Raising a lower bound with T1 and T2 operators, a few at a time: two empty orbitals and three lone pairs of AsO⁺ at 2.70 Å

AsO⁺, with its nuclei 2.70 Å apart along z. We keep 6 electrons in 5 localized RHF/def2-TZVP orbitals, and freeze the other 34. Filled in the mean field: 1 = pz(As), 2 = px(O), 3 = py(O). Empty: 4 = px(As), 5 = pz(O).

Let a_p and b_p remove an up and a down electron from orbital p, and E_pq = a_p†a_q + b_p†b_q. Then H = Σ h_pq E_pq + ½ Σ (pq|rs) (E_pq E_rs − δ_qr E_ps) is defined by these rounded integrals, with h_pq = h_qp and (pq|rs) = (qp|rs) = (rs|pq). Any others are set to zero. That can drop small repulsion integrals, apart from their mean field, which we add to h. With that and the rounding, this H is only a model of the active space. Energies are in millihartree.
h11 = −1948, h22 = −3338, h33 = −3338, h44 = −1746, h55 = −3297, h15 = 361, h24 = 117
(11|11) = 400, (11|22) = 229, (11|33) = 229, (11|44) = 348, (11|55) = 249, (22|22) = 783, (22|33) = 706, (22|44) = 188, (22|55) = 697, (33|33) = 783, (33|44) = 187, (33|55) = 697, (44|44) = 385, (44|55) = 200, (55|55) = 763
(12|12) = 3, (13|13) = 3, (14|14) = 22, (15|15) = 34, (23|23) = 38, (24|24) = 5, (25|25) = 38, (35|35) = 38, (45|45) = 2
(11|15) = 33, (11|24) = 8, (22|15) = −103, (22|24) = −49, (33|15) = −103, (33|24) = −42, (44|15) = 35, (44|24) = 12, (55|15) = −112, (55|24) = −41
(12|14) = 3, (12|25) = −8, (13|35) = −8, (14|45) = 5, (15|24) = 10, (23|34) = −3, (25|45) = −3

E₀ is the lowest energy of this finite-basis H for N↑ = 3 up and N↓ = 3 down electrons. Write u_p = a_p†a_p and d_p = b_p†b_p for the occupations. ⟨H⟩ is linear in the moments, the expectation values of normal-ordered products, which make up the reduced density matrices (RDMs). As H is real, we can take the state to be real, so that a product and its adjoint have the same moment. We also average every state over exchanging up and down, so that ⟨d1⟩ = ⟨u1⟩ and so on. Minimizing ⟨H⟩ over all values of the moments that meet a chosen set of necessary conditions is a semidefinite program, and gives a lower bound (the variational 2-RDM method, or bootstrap).

The N-representability conditions that we impose are:
- Sum rules: ⟨(N↑ − 3)X⟩ = ⟨(N↓ − 3)X⟩ = 0, where X is 1, a_p†a_q or b_p†b_q.
- The square O†O has ⟨O†O⟩ ≥ 0 for every real combination O of the operators in a chosen basis, so that their moment matrix ⟨A†B⟩ is positive semidefinite. It has a block for each way of changing N↑ and N↓, up to exchanging them: a†a (with b†b and 1), a†b, aa, ba, a†a†, a†b†, a and a†. Complete blocks give the P (pair), Q (hole pair) and G (particle–hole) conditions.

For a cubic operator O, the three-body terms cancel in the anticommutator {O†, O} = O†O + OO†, which we take as its square. So ⟨{O†, O}⟩ ≥ 0 is one more condition on the same moments (Erdahl). Cubic operators in the basis get blocks of their own, with entries ⟨{A†, B}⟩. The blocks are a†aa (with b†ba) and b†aa, which if complete give the T2 condition, and aaa and baa, which give T1. As in the T2′ condition, block a†aa can also take linear operators L′ and L″, through ⟨(O + L′)†(O + L′) + (O + L″)(O + L″)†⟩ ≥ 0. We still write this as ⟨{O†, O}⟩, counting L′ and L″ among O's terms and marking them, as in a1′ and a1″.

This H is small enough to diagonalize, so we do that first. To make a trial state, we take the main kets of the exact lowest state, and optimize and round their amplitudes. This trial state, which we don't normalize, gives an upper bound. In its kets, pq creates the singlet pair a_p†b_q† + a_q†b_p†, and pp creates a_p†b_p†.
ψ = 100|15 24 33⟩ − 57|11 24 33⟩ + 44|14 25 33⟩ − 19|11 22 33⟩ + 18|15 22 33⟩ + 11|24 33 55⟩ + 5|11 33 44⟩ − 5|15 33 44⟩ − 5|33 44 55⟩ + 3|22 33 55⟩
Its energy is U ≈ −10878.964. The orbitals hold 1.17, 1.02, 2.00, 0.98 and 0.83 electrons. By the gap we mean U minus the lower bound, and by a gain or loss a rise or fall of the lower bound. We also use E₀ to judge our progress and decide when to stop.

We start with every linear and quadratic operator in the basis. The bound is then −10886.73.

At each step we look for single operators or small groups that would rule out the current minimizer, and shortlist them, mainly by cheap estimates that use ψ. We try each candidate by solving again, and keep the one that raises the bound most per operator. Those that we show or work through are picked afterwards: the winner, and a sample that favours large gains and violations. Choices are made before rounding, and ties or very near ties are broken arbitrarily. Gains, losses and computed bounds follow from the rounded gaps, so a very small gain or loss shows as zero. Moments, matrix entries, weights and other diagnostics are each rounded from unrounded values, so they can disagree in the last digits, or show as zero when small. Numbers are computed in floating point unless they are called proved. Proved bounds are rounded outwards, and the windows between them come from the printed numbers. By the minimizer we mean the optimal moments, taken near their analytic centre if they aren't unique.

The dual solution is a certificate: it writes ⟨H⟩ as the bound plus nonnegative terms, such as weighted squares. A term's slack is its value in ψ, so the slacks add up to the gap and show where the bound, or ψ, falls short. In a tight certificate, an operator's square can therefore have a large weight only if the operator nearly annihilates ψ. A certificate's split into squares isn't unique, so squares that we quote in different places can come from different splits. If a square averages to −v at the minimizer, forcing it up to zero should raise the bound by about kv²/2, where k is its stiffness. A new operator often gains more than that, since it allows other squares too. One extra solve gives the stiffness of every square: 1/k = gᵀ(∇²Φ)⁻¹g, where g is the gradient of that average with respect to the independent moments, and Φ = −μ Σ log det is the interior-point solver's barrier, summed over the blocks and scalar inequalities, at the central path's point with μ = gap/200.

Step 1. The gap is 7.77. We try 26 candidates, and show 8.
Terms with most slack, taking at most one from each block: the square of a5†a1 − b5†b1 + 0.69 d1 − 0.69 u1 + … with weight 6.5 has 1.4; the square of a5†b1 − 0.65 a1†b1 − 0.63 a2†b4 + 0.48 a1†b5 + … with weight 12 has 1.2.
(a) The minimizer has ⟨u5⟩ = 0.465 (0.41 in ψ), ⟨u1d4⟩ = 0.189 (0.220 in ψ), ⟨a1†b5†b1a5⟩ = 0.333 (0.304 in ψ; coefficient 68 in ⟨H⟩, counting every term with this moment), ⟨u1⟩ = 0.608, ⟨u4⟩ = 0.506, ⟨u1u4⟩ = 0.41, ⟨u1d5⟩ = 0.409, ⟨u4u5⟩ = 0.113 and ⟨u4d5⟩ = 0.37. For O = b1a5a4 + 0.5 b5a4a1,
⟨{O†, O}⟩ = [1 − ⟨u1⟩ − ⟨u4⟩ − ⟨u5⟩ + ⟨u1d4⟩ + ⟨u1d5⟩ + ⟨u4u5⟩] + 0.25[1 − ⟨u1⟩ − ⟨u4⟩ − ⟨u5⟩ + ⟨u1u4⟩ + ⟨u1d5⟩ + ⟨u4d5⟩] − ⟨a1†b5†b1a5⟩ = 0.132 + 0.153 − 0.333 = −0.048, against 0.0042 in ψ.
Adding b5a4a1 and b1a5a4 would give the enlarged matrix the lowest eigenvalue −0.037, whose eigenvector's square has stiffness 81, which suggests a gain of 0.06. They gain 0.00.
(b) The minimizer has ⟨u5⟩ = 0.46 (0.41 in ψ) and ⟨d5a1†a5⟩ = −0.02 (0.05 in ψ; coefficient −448 in ⟨H⟩). For A = b5a5a1, B = b1a5a1, C = b4a5a4 and D = b2a4a1,
⟨{A†, A}⟩ = 1 − ⟨u1⟩ − 2⟨u5⟩ + ⟨u1u5⟩ + ⟨u1d5⟩ + ⟨u5d5⟩ = 0.003
⟨{A†, B}⟩ = −⟨a1†a5⟩ + ⟨d1a1†a5⟩ + ⟨d5a1†a5⟩ = −0.043, ⟨{B†, B}⟩ = 1 − 2⟨u1⟩ − ⟨u5⟩ + ⟨u1u5⟩ + ⟨u1d1⟩ + ⟨u1d5⟩ = 0.02
⟨{A†, C}⟩ = ⟨a1†b5†b4a4⟩ = −0.020, ⟨{B†, C}⟩ = ⟨a1†b1†b4a4⟩ = 0.002, ⟨{C†, C}⟩ = 1 − 2⟨u4⟩ − ⟨u5⟩ + ⟨u4u5⟩ + ⟨u4d4⟩ + ⟨u4d5⟩ = 0.04
⟨{A†, D}⟩ = ⟨a2†b4†b5a5⟩ = 0.01, ⟨{B†, D}⟩ = ⟨a1†b5†b4a2⟩ = 0.03, ⟨{C†, D}⟩ = −⟨a1†b2†b4a5⟩ = 0.18, ⟨{D†, D}⟩ = 1 − ⟨u1⟩ − ⟨u2⟩ − ⟨u4⟩ + ⟨u1u4⟩ + ⟨u1d2⟩ + ⟨u2d4⟩ = 0.63
So O = A + 0.8B + 0.7C − 0.3D has ⟨{O†, O}⟩ = −0.10, against 0.044 in ψ.
Adding b2a4a1, b1a5a1, b5a5a1 and b4a5a4 would give eigenvalue −0.047 and stiffness 900, so we expect 1.0. They gain 0.75.
Gains from other candidates: a5†a4a1, b1†b4a1, b2†b4a4 and b5†b4a5 → 0.06; b1†a4a1, b3†a4a3 and b5†a5a4 → 0.03; b1†a5a1, b2†a2a1, b2†a5a4 and b4†a4a1 → 0.00; b2†a5a1 → 0.00; b1a5a1 and b5a5a1 → 0.26; b4a4a2 → 0.00.
We keep b2a4a1, b1a5a1, b5a5a1 and b4a5a4.

Step 2. The gap is 7.02. We try 20 candidates, and show 8.
Slack in each block or other part of the certificate, leaving out any that rounds to zero: a†a 2.5, a†b 1.3, a†a† 1.2, a†b† 1.9, baa 0.1.
The minimizer has ⟨u1d2⟩ = 0.49 (0.42 in ψ) and ⟨u2d5⟩ = 0.19 (0.15 in ψ). For A = b2†a5a1,
⟨{A†, A}⟩ = ⟨u2⟩ + ⟨u1u5⟩ − ⟨u1d2⟩ − ⟨u2d5⟩ = −0.014
So O = A has ⟨{O†, O}⟩ = −0.014, against 0 in ψ.
Adding b2†a5a1 would give eigenvalue −0.014 and stiffness 300, so we expect 0.03. It gains 0.03.
Other candidates:
add | lowest eigenvector of the enlarged matrix | eigenvalue −v | eigenvector's square in ψ | k | kv²/2 | gain
b3†b4a4 | b3†b4a4 | −0.0027 | 0.027 | 410 | <0.01 | 0.00
b1†a2a1, b5†a5a2 | 0.9 b1†a2a1 − 0.5 b5†a5a2 | −0.033 | 0.0014 | 94 | 0.05 | 0.00
b1†a4a1, b3†a4a3, b5†a5a4 | 0.7 b5†a5a4 + 0.6 b3†a4a3 − 0.4 b1†a4a1 | −0.050 | 0.0009 | 140 | 0.18 | 0.05
b3†a4a2 | b3†a4a2 | −0.014 | 0.051 | 480 | 0.05 | 0.05
b4a2a1 | 0.9 b4a5a4 − 0.2 b4a2a1 − 0.2 b2a4a1 + 0.08 b5a5a1 + … | −0.013 | 0.059 | 420 | 0.04 | 0.05
b4a2a1, b5a4a2 | 0.8 b4a5a4 + 0.4 b5a4a2 − 0.3 b4a2a1 − 0.2 b2a4a1 + … | −0.032 | 0.039 | 210 | 0.11 | 0.07
b4a4a1 | 0.8 b4a5a4 − 0.6 b4a4a1 − 0.2 b2a4a1 − 0.1 b1a5a1 + … | −0.025 | 0.012 | 870 | 0.27 | 0.22
We keep b4a4a1, which takes three electrons from pz(As) and px(As).

Step 3. The gap is 6.80. We try 36 candidates, and show 8.
The minimizer has ⟨u4a1†a5⟩ = −0.11 (−0.06 in ψ; coefficient 120 in ⟨H⟩) and ⟨u4⟩ = 0.502 (0.488 in ψ). For A = b4a4a1, B = b1a4a2 and C = b4a5a4,
⟨{A†, A}⟩ = 1 − ⟨u1⟩ − 2⟨u4⟩ + ⟨u1u4⟩ + ⟨u1d4⟩ + ⟨u4d4⟩ = 0.010
⟨{A†, B}⟩ = ⟨a1†b2†b1a4⟩ = −0.060, ⟨{B†, B}⟩ = 1 − ⟨u1⟩ − ⟨u2⟩ − ⟨u4⟩ + ⟨u1d2⟩ + ⟨u1d4⟩ + ⟨u2u4⟩ = 0.11
⟨{A†, C}⟩ = ⟨a1†a5⟩ − ⟨u4a1†a5⟩ − ⟨d4a1†a5⟩ = 0.010, ⟨{B†, C}⟩ = −⟨a1†b2†b5a4⟩ = 0.05, ⟨{C†, C}⟩ = 1 − 2⟨u4⟩ − ⟨u5⟩ + ⟨u4u5⟩ + ⟨u4d4⟩ + ⟨u4d5⟩ = 0.03
So O = A + 0.6B − 0.6C has ⟨{O†, O}⟩ = −0.060, against 0.011 in ψ.
Adding b1a4a2 would give eigenvalue −0.036 and stiffness 130, so we expect 0.08. It gains 0.18.
Other candidates:
add | eigenvector | −v | in ψ | k | kv²/2 | gain
b2†a2a1, b4†a4a1, b5†a5a1 | 0.9 b5†a5a1 − 0.4 b2†a2a1 + 0.2 b4†a4a1 | −0.031 | 0.025 | 140 | 0.07 | 0.05
b2†a2a1, b5†a5a1 | 0.9 b5†a5a1 − 0.4 b2†a2a1 | −0.015 | 0.031 | 340 | 0.04 | 0.02
b3†a4a2 | b3†a4a2 | −0.016 | 0.051 | 530 | 0.07 | 0.08
b4a2a1 | 0.8 b4a5a4 − 0.6 b4a4a1 − 0.2 b4a2a1 − 0.1 b2a4a1 + … | −0.013 | 0.025 | 1200 | 0.10 | 0.13
b4a2a1, b5a4a2 | 0.8 b4a5a4 + 0.6 b5a4a2 − 0.3 b4a2a1 − 0.1 b2a4a1 + … | −0.046 | 0.023 | 180 | 0.19 | 0.18
b1a4a1, b4a5a1 | 0.8 b4a5a1 + 0.6 b1a4a1 | −0.021 | 0.024 | 210 | 0.05 | 0.03
b4a4a2 | b4a4a2 | −0.014 | 0 | 590 | 0.06 | 0.08
We keep b1a4a2, which takes three electrons from pz(As), px(O) and px(As). The new certificate has b1a4a2 in the square of b4a4a1 − 0.59 b4a5a4 + 0.27 b1a5a1 + 0.12 b1a4a2 + …, with weight 23, and its cross terms with b1a4a2 supply 5.3 of the coefficient 12 of ⟨a1†b2†b1a4⟩ in ⟨H⟩.

Step 4. The gap is 6.62. We try 35 candidates, and show 4.
Gains from some candidates: b2†a2a1, b4†a5a4 and b5†a5a1 → 0.04; b3†a4a2 → 0.10; b2a4a2 and b4a4a2 → 0.18; b4a4a2 → 0.10.
A larger group can help where its members can't. So when progress is slow, we may also add many of a block's operators at once, and repeatedly drop those that the certificate needs least. Of the groups along the way that are small enough for one step (never over 14) and keep over 15% of the gain that the pruning starts with, we take the one that gains most per operator. Blocks that are hardly violated or lack fewer than four operators are left out. A dash means that the operators added gain too little to be worth pruning, or that pruning left no such group. In block a†aa the pruning starts from only 64 of the missing operators.
block | lowest eigenvalue if complete | missing operators | gain from all | group left by pruning | its gain | per operator
a†aa | −0.12 | 185 | 4.35 | u1a4, a1†a5a4, a5†a4a1, u5a4, b1†b2a1, b1†b4a1, d1a4, b1†b5a4, b1†b4a5, b5†b4a1, b5†b1a4, d5a4, b5†b2a5, b5†b4a5 | 1.27 | 0.091
b†aa | −0.079 | 50 | 2.77 | b1†a2a1, b1†a5a4, b2†a4a2, b3†a4a3, b5†a4a1, b5†a5a2, b5†a5a4 | 0.85 | 0.12
baa | −0.050 | 44 | 2.25 | b1a2a1, b2a2a1, b5a2a1, b1a3a1, b5a3a1, b5a4a1, b2a5a1, b3a5a1, b4a5a1, b5a5a2, b1a5a4, b5a5a4 | 1.38 | 0.12
We keep b1†a2a1, b1†a5a4, b2†a4a2, b3†a4a3, b5†a4a1, b5†a5a2 and b5†a5a4.

Step 5. The gap is 5.77. We try 39 candidates, and show 5.
Gains from some candidates: b1†a4a1 → 0.06; b3†a3a2 → 0.13; b4†a4a2 → 0.16; b4a5a1 and b1a5a4 → 0.16; b2a5a4 → 0.03.
We again add many operators at once and prune them. In block a†aa the pruning starts from only 64 of the missing operators.
block | lowest eigenvalue if complete | missing operators | gain from all | group left by pruning | its gain | per operator
a†aa | −0.12 | 185 | 3.51 | b1†b4a1, d1a4, b1†b5a4, d2a4, d4a4, b5†b4a5 | 0.35 | 0.058
b†aa | −0.064 | 43 | 1.92 | b1†a4a1, b4†a4a2 | 0.30 | 0.15
baa | −0.065 | 44 | 1.70 | b4a2a1, b5a4a2, b4a5a2, b2a5a4 | 0.56 | 0.14
We keep b4†a4a2, which takes two electrons from px(O) and px(As) and puts one into px(As).

Step 6. The gap is 5.61. We try 39 candidates, and show 9.
Terms with most slack: the square of a5†b1 − 0.95 a1†b1 − 0.65 a2†b4 + 0.63 a1†b5 + … with weight 10 has 1.1; the square of u4 + d4 + 0.94 u1 − 2 + … with weight 304 has 0.7; the square of a3†b3† + 0.96 a2†b2† + 0.66 a5†b5† − 0.18 a1†b5† + … with weight 73 has 0.7.
The minimizer has ⟨u1d5⟩ = 0.40 (0.35 in ψ) and ⟨u5d5⟩ = 0.05 (0.01 in ψ). For A = b5†a5a1, B = b3†a3a1 and C = b4†a4a1,
⟨{A†, A}⟩ = ⟨u5⟩ + ⟨u1u5⟩ − ⟨u1d5⟩ − ⟨u5d5⟩ = 0.039
⟨{A†, B}⟩ = −⟨a3†b5†b3a5⟩ = 0.05, ⟨{B†, B}⟩ = ⟨u3⟩ + ⟨u1u3⟩ − ⟨u1d3⟩ − ⟨u3d3⟩ = 0.12
⟨{A†, C}⟩ = −⟨a4†b5†b4a5⟩ = −0.19, ⟨{B†, C}⟩ = −⟨a3†b4†b3a4⟩ = 0.06, ⟨{C†, C}⟩ = ⟨u4⟩ + ⟨u1u4⟩ − ⟨u1d4⟩ − ⟨u4d4⟩ = 0.54
So O = A − 0.4B + 0.4C has ⟨{O†, O}⟩ = −0.067, against 0.015 in ψ.
Adding b3†a3a1, b4†a4a1 and b5†a5a1 would give eigenvalue −0.049 and stiffness 77, so we expect 0.09. They gain 0.16, though none of them helps alone.
Other candidates:
add | eigenvector | −v | in ψ | k | kv²/2 | gain
u1a5, b4†b5a4, a5″ | 0.7 a5″ − 0.7 u1a5 + 0.2 b4†b5a4 | −0.0083 | 0.012 | 300 | 0.01 | 0.02
b1†a4a1 | 0.6 b1†a4a1 − 0.5 b5†a4a1 + 0.4 b1†a5a4 + 0.3 b1†a2a1 + … | −0.034 | 0.0070 | 150 | 0.09 | 0.14
b1†a5a1, b2†a5a2 | b1†a5a1 + 0.3 b2†a5a2 | −0.013 | 0.015 | 130 | 0.01 | 0.02
b1†a5a1, b4†a4a1, b5†a5a1 | 0.8 b5†a5a1 − 0.5 b1†a5a1 + 0.3 b4†a4a1 | −0.045 | 0.0078 | 120 | 0.12 | 0.12
b2†a5a1 | 0.9 b2†a5a1 − 0.2 b2†a4a2 − 0.2 b4†a4a2 + 0.1 b5†a4a1 + … | −0.018 | 0.0018 | 440 | 0.07 | 0.12
b4a2a1, b4a5a2 | 0.6 b1a4a2 + 0.6 b4a5a4 − 0.4 b4a4a1 − 0.4 b4a2a1 + … | −0.019 | 0.0028 | 590 | 0.11 | 0.13
b5a4a1, b4a5a1, b5a5a4 | 0.9 b4a5a1 − 0.3 b5a4a1 + 0.2 b5a5a4 | −0.038 | 0.0045 | 100 | 0.07 | 0.07
b4a5a1, b5a5a4 | 0.8 b4a5a1 + 0.5 b5a5a4 | −0.012 | 0.030 | 200 | 0.01 | 0.02
We keep b1†a4a1, which takes two electrons from pz(As) and px(As) and puts one into pz(As).

Step 7. The gap is 5.47. We try 38 candidates, and show 10.
(a) The minimizer has ⟨u4d5⟩ = 0.28 (0.32 in ψ) and ⟨u1⟩ = 0.610 (0.587 in ψ). For A = b4a5a1, B = b1a4a1 and C = b5a5a4,
⟨{A†, A}⟩ = 1 − ⟨u1⟩ − ⟨u4⟩ − ⟨u5⟩ + ⟨u1u5⟩ + ⟨u1d4⟩ + ⟨u4d5⟩ = 0.031
⟨{A†, B}⟩ = ⟨a1†b4†b5a4⟩ = −0.083, ⟨{B†, B}⟩ = 1 − 2⟨u1⟩ − ⟨u4⟩ + ⟨u1u4⟩ + ⟨u1d1⟩ + ⟨u1d4⟩ = 0.10
⟨{A†, C}⟩ = ⟨a1†b4†b5a4⟩ = −0.08, ⟨{B†, C}⟩ = −⟨a1†b1†b5a5⟩ = 0.03, ⟨{C†, C}⟩ = 1 − ⟨u4⟩ − 2⟨u5⟩ + ⟨u4u5⟩ + ⟨u4d5⟩ + ⟨u5d5⟩ = 0.12
So O = A + 0.5B + 0.4C has ⟨{O†, O}⟩ = −0.060, against 0.012 in ψ.
Adding b1a4a1, b4a5a1 and b5a5a4 would give eigenvalue −0.047 and stiffness 230, so we expect 0.25. They gain 0.21, though none of them helps alone.
(b) The minimizer has ⟨u3⟩ = 0.85 (1.00 in ψ) and ⟨a3†b4†b3a4⟩ = −0.07 (0.00 in ψ; coefficient 0 in ⟨H⟩). For A = b4†a4a2, B = b3†a3a2, C = b1†a2a1 and D = b3†a4a3,
⟨{A†, A}⟩ = ⟨u4⟩ + ⟨u2u4⟩ − ⟨u2d4⟩ − ⟨u4d4⟩ = 0.135
⟨{A†, B}⟩ = −⟨a3†b4†b3a4⟩ = 0.0696, ⟨{B†, B}⟩ = ⟨u3⟩ + ⟨u2u3⟩ − ⟨u2d3⟩ − ⟨u3d3⟩ = 0.126
⟨{A†, C}⟩ = ⟨a1†b4†b1a4⟩ = −0.1364, ⟨{B†, C}⟩ = ⟨a1†b3†b1a3⟩ = 0.052, ⟨{C†, C}⟩ = ⟨u1⟩ + ⟨u1u2⟩ − ⟨u1d1⟩ − ⟨u1d2⟩ = 0.290
⟨{A†, D}⟩ = −⟨a2†b3†b4a3⟩ = −0.036, ⟨{B†, D}⟩ = −⟨u3a2†a4⟩ + ⟨d3a2†a4⟩ = −0.020, ⟨{C†, D}⟩ = 0, ⟨{D†, D}⟩ = ⟨u3⟩ + ⟨u3u4⟩ − ⟨u3d3⟩ − ⟨u3d4⟩ = 0.043
So O = A − 0.7B + 0.6C + 0.4D has ⟨{O†, O}⟩ = −0.014, against 0.0090 in ψ.
Adding b3†a3a2 would give eigenvalue −0.018 and stiffness 42, so we expect 0.01. It gains 0.06.
(c) The minimizer has ⟨u2d5⟩ = 0.23 (0.15 in ψ). For A = b2†a5a1,
⟨{A†, A}⟩ = ⟨u2⟩ + ⟨u1u5⟩ − ⟨u1d2⟩ − ⟨u2d5⟩ = −0.013
So O = A has ⟨{O†, O}⟩ = −0.013, against 0 in ψ.
Adding b2†a5a1 would give eigenvalue −0.018 and stiffness 470, so we expect 0.08. It gains 0.14.
Gains from other candidates: b1†a5a1, b3†a5a3 and b4†a5a4 → 0.18; b3†a3a1, b4†a4a1 and b5†a5a1 → 0.17; b3†a4a2 → 0.04; b5†a2a1 → 0.00; b2a2a1 → 0.08; b2a2a1, b4a2a1 and b5a4a2 → 0.27; b2a5a4 → 0.07.
We keep b2†a5a1, which takes two electrons from pz(As) and pz(O) and puts one into px(O).

Step 8. The gap is 5.33. We try 20 candidates, and show 8.
(a) The minimizer has ⟨u2d5⟩ = 0.23 (0.15 in ψ) and ⟨d1a2†a4⟩ = 0.07 (0.03 in ψ; coefficient 32 in ⟨H⟩). For A = b2†a5a1 and B = b4†a5a1,
⟨{A†, A}⟩ = ⟨u2⟩ + ⟨u1u5⟩ − ⟨u1d2⟩ − ⟨u2d5⟩ = 0.003
⟨{A†, B}⟩ = ⟨a2†a4⟩ − ⟨d1a2†a4⟩ − ⟨d5a2†a4⟩ = −0.031, ⟨{B†, B}⟩ = ⟨u4⟩ + ⟨u1u5⟩ − ⟨u1d4⟩ − ⟨u4d5⟩ = 0.023
So O = A + 0.7B has ⟨{O†, O}⟩ = −0.029, against 0 in ψ.
Adding b4†a5a1 would give eigenvalue −0.021 and stiffness 330, so we expect 0.07. It gains 0.13.
(b) The minimizer has ⟨u4a1†a5⟩ = −0.10 (−0.06 in ψ; coefficient 120 in ⟨H⟩) and ⟨u4⟩ = 0.497 (0.488 in ψ). For A = b4a4a1, B = b4a5a4, C = b4a2a1 and D = b2a4a1,
⟨{A†, A}⟩ = 1 − ⟨u1⟩ − 2⟨u4⟩ + ⟨u1u4⟩ + ⟨u1d4⟩ + ⟨u4d4⟩ = 0.0155
⟨{A†, B}⟩ = ⟨a1†a5⟩ − ⟨u4a1†a5⟩ − ⟨d4a1†a5⟩ = 0.0090, ⟨{B†, B}⟩ = 1 − 2⟨u4⟩ − ⟨u5⟩ + ⟨u4u5⟩ + ⟨u4d4⟩ + ⟨u4d5⟩ = 0.0376
⟨{A†, C}⟩ = −⟨a2†a4⟩ + ⟨u1a2†a4⟩ + ⟨d4a2†a4⟩ = −0.0453, ⟨{B†, C}⟩ = ⟨a1†a2†a5a4⟩ = 0.0529, ⟨{C†, C}⟩ = 1 − ⟨u1⟩ − ⟨u2⟩ − ⟨u4⟩ + ⟨u1u2⟩ + ⟨u1d4⟩ + ⟨u2d4⟩ = 0.323
⟨{A†, D}⟩ = −⟨a2†a4⟩ + ⟨d1a2†a4⟩ + ⟨d4a2†a4⟩ = −0.038, ⟨{B†, D}⟩ = −⟨a1†b2†b4a5⟩ = 0.093, ⟨{C†, D}⟩ = ⟨a2†b4†b2a4⟩ = 0.281, ⟨{D†, D}⟩ = 1 − ⟨u1⟩ − ⟨u2⟩ − ⟨u4⟩ + ⟨u1u4⟩ + ⟨u1d2⟩ + ⟨u2d4⟩ = 0.51
So O = A − 0.7B + 0.2C + 0.1D has ⟨{O†, O}⟩ = −0.0030, against 0.018 in ψ.
Adding b4a2a1 would give eigenvalue −0.0027 and stiffness 3000, so we expect 0.01. It gains 0.02.
(c) The minimizer has ⟨u5⟩ = 0.450 (0.41 in ψ), ⟨u4d5⟩ = 0.285 (0.319 in ψ), ⟨u1⟩ = 0.611 (0.587 in ψ), ⟨u4⟩ = 0.497, ⟨u1u5⟩ = 0.061, ⟨u1d4⟩ = 0.249, ⟨u1d5⟩ = 0.41, ⟨u4u5⟩ = 0.16 and ⟨a1†b4†b1a4⟩ = −0.138. For O = b4a5a1 + 0.5 b1a5a4,
⟨{O†, O}⟩ = [1 − ⟨u1⟩ − ⟨u4⟩ − ⟨u5⟩ + ⟨u1u5⟩ + ⟨u1d4⟩ + ⟨u4d5⟩] + 0.25[1 − ⟨u1⟩ − ⟨u4⟩ − ⟨u5⟩ + ⟨u1d4⟩ + ⟨u1d5⟩ + ⟨u4u5⟩] + ⟨a1†b4†b1a4⟩ = 0.037 + 0.065 − 0.138 = −0.036, against 0.016 in ψ.
Adding b4a5a1 and b1a5a4 would give eigenvalue −0.027 and stiffness 780, so we expect 0.28. They gain 0.33, though neither helps alone.
Gains from other candidates: b3†a3a2 → 0.08; b2a2a1 → 0.05; b3a3a1 → 0.04; b1a4a1, b4a5a1 and b5a5a4 → 0.22; b4a5a1, b1a5a4 and b5a5a4 → 0.41.
We keep b4a5a1 and b1a5a4. The new certificate has b1a5a4 in the square of b4a5a1 + 0.55 b1a5a4, with weight 17, and its cross terms with b1a5a4 supply 19 of the coefficient 44 of ⟨a1†b4†b1a4⟩ in ⟨H⟩.

Step 9. The gap is 5.00. We try 41 candidates, and show 4.
Slack by part: a†a 1.4, a†b 1.0, a†b† 1.5, b†aa 0.6, baa 0.5.
Gains from some candidates: b1†a5a2 → 0.07; b2a2a1, b4a2a1 and b5a4a2 → 0.33; b3a3a1 → 0.04; b5a5a2 → 0.08.
We again add many operators at once and prune them. In block a†aa the pruning starts from only 64 of the missing operators.
block | lowest eigenvalue if complete | missing operators | gain from all | group left by pruning | its gain | per operator
a†aa | −0.092 | 185 | 2.77 | u1a4, a5†a4a1, b1†b4a1, d1a4, b1†b5a4, b5†b4a1, b5†b4a5, a4″ | 0.52 | 0.065
b†aa | −0.056 | 40 | 1.15 | b1†a3a1, b1†a5a2, b1†a5a3, b2†a3a2, b4†a3a2, b5†a2a1, b5†a3a1 | 0.42 | 0.060
baa | −0.045 | 42 | 1.23 | b2a2a1, b4a2a1, b5a4a2, b4a5a2, b2a5a4 | 0.80 | 0.16
We keep b2a2a1, b4a2a1, b5a4a2, b4a5a2 and b2a5a4.

Step 10. The gap is 4.20. We try 29 candidates, and show 4.
Terms with most slack: the square of u4 + d4 + 0.97 u1 − 2.02 + … with weight 289 has 1.2; the square of a1†b1 − 0.97 a5†b1 + 0.92 a2†b4 − 0.52 a1†b5 + … with weight 6.4 has 0.7.
Gains from some candidates: b1†a5a1, b3†a5a3 and b4†a5a4 → 0.06; b3a3a1 → 0.09; b5a5a2 → 0.08; b5a5a4 → 0.00.
We again add many operators at once and prune them. In block a†aa the pruning starts from only 64 of the missing operators.
block | lowest eigenvalue if complete | missing operators | gain from all | group left by pruning | its gain | per operator
a†aa | −0.10 | 185 | 2.03 | – | – | –
b†aa | −0.060 | 40 | 0.76 | b1†a3a1, b1†a5a3, b2†a3a2, b4†a3a2, b5†a3a1 | 0.12 | 0.024
baa | −0.017 | 37 | 0.43 | b5a2a1, b3a3a1, b5a5a4 | 0.16 | 0.053
We keep b3a3a1, which takes three electrons from pz(As) and py(O).

At step 1 we also tried adding many operators at once and pruning them, but got no better small group. With 24 operators added, the bound is −10883.07 and the gap is 4.11. We stop here to keep the program small.

To judge what completing one block would gain, we can add up kv²/2 over the negative eigenvectors that it would have at the last minimizer:
block | lowest eigenvalue | Σ kv²/2 | gain
a†aa | −0.10 | 0.73 | 1.97
b†aa | −0.060 | 0.20 | 0.76
aaa | 0.012 | 0 | 0.00
baa | −0.018 | 0.08 | 0.34
Completing every cubic block would leave a gap of 2.106.

A cheaper search takes the candidate with the highest score per operator at each step, without trying the others. Let −v be the lowest eigenvalue that the candidate's block would have at the minimizer, and s the average in ψ of that eigenvector's square. From the same start, each score picks up to 13 operators, and stops sooner if it finds no candidate that fits. These are its picks, and the gap after each:
By the violation v: b1†a4a1, b3†a4a3 and b5†a5a4 → 7.74; b2†a5a1 → 7.69; b1a5a1 and b5a5a1 → 7.31; b4a4a1 → 6.94; b4†a5a1 → 6.88; b3†a4a2 → 6.82; b1a4a1, b4a5a1, b1a5a2 and b5a5a4 → 6.61.
By the relative violation v/(v + s): b2†a5a1 → 7.77; b4†a5a1 → 7.74; b4a4a2 → 7.74; b2a4a2 → 7.65; b5a5a1 → 7.64; b1a5a1 → 7.27; b2a5a2 → 7.26; b4a4a1 → 6.91; b1a4a2 → 6.89; b4†a4a2 → 6.89; b4a5a4 → 6.78; b2a4a1 → 6.40; b1†a2a1 → 6.40.
By their product v²/(v + s): b1†a4a1, b3†a4a3 and b5†a5a4 → 7.74; b2†a5a1 → 7.69; b1a5a1 and b5a5a1 → 7.31; b4a4a1 → 6.94; b4†a5a1 → 6.88; b4a4a2 → 6.83; b2a4a2 → 6.74; b1a4a1, b4a5a1 and b5a5a4 → 6.64.
By the estimate kv²/2, capped at gap × v/(v + s): b2a4a1, b1a5a1, b5a5a1 and b4a5a4 → 7.02; b4a4a1 → 6.80; b4a2a1 and b5a4a2 → 6.62; b1†a4a1, b3†a4a3 and b5†a5a4 → 6.52; b2†a2a1 and b5†a5a1 → 6.15; b4†a5a4 → 5.92.
The search above, which also added many operators at once and pruned them, left 5.77 after 13 operators.

The sum-of-squares certificate for the conditions that we chose, rounded to rational numbers and verified in exact arithmetic, proves E₀ ≥ −10883.08. These are some of its main squares:
weight | operator | slack
288 | u4 + d4 + 0.97 u1 − 2.02 + … | 1.24
35 | b4a4a1 − 0.41 b4a5a4 + 0.26 b5a4a2 − 0.22 b2a5a4 + … | 0.17
24 | b4a5a1 + 0.57 b1a5a4 | 0.25
20 | b4a5a4 − 0.52 b4a2a1 + 0.48 b1a4a2 + 0.37 b5a4a2 + … | 0.18
15 | b5†a5a4 − 0.4 b1†a4a1 − 0.29 b5†a4a1 + 0.27 b2†a4a2 + … | 0.14
4.4 | b5†a4a1 − 0.84 b1†a2a1 − 0.78 b1†a5a4 − 0.74 b1†a4a1 + … | 0.20
To see why b4a5a4 and b2a5a4 go together, note that (b4a5a4)†|15 22 33⟩ = −(b2a5a4)†|15 24 33⟩. These kets have amplitudes 18 and 100 in ψ, so they cancel in the adjoint of b4a5a4 + 0.18 b2a5a4. Its square averages to 0.0046 in ψ, against 0.019 for b4a5a4 alone.
Note that b1a4a2|14 25 33⟩ = b4a2a1|15 24 33⟩. These kets have amplitudes 44 and 100 in ψ, so they cancel in b1a4a2 − 0.44 b4a2a1. Its square averages to 0.037 in ψ, against 0.10 for b1a4a2 alone.
Note that (b5†a5a4)†|15 24 33⟩ = (b1†a4a1)†|15 24 33⟩ and (b5†a5a4)†|14 25 33⟩ = −(b1†a4a1)†|15 24 33⟩. In ψ, |15 24 33⟩ and |14 25 33⟩ have amplitudes 100 and 44, so they cancel in the adjoint of b5†a5a4 − 0.56 b1†a4a1. Its square averages to 0.0018 in ψ, against 0.17 for b5†a5a4 alone.

With the trial state, we have proved −10883.08 ≤ E₀ ≤ −10878.96, a window of 4.12. Our earlier diagonalization gave E₀ ≈ −10879.11, so the lower bound is off by 3.97 and the upper by 0.15.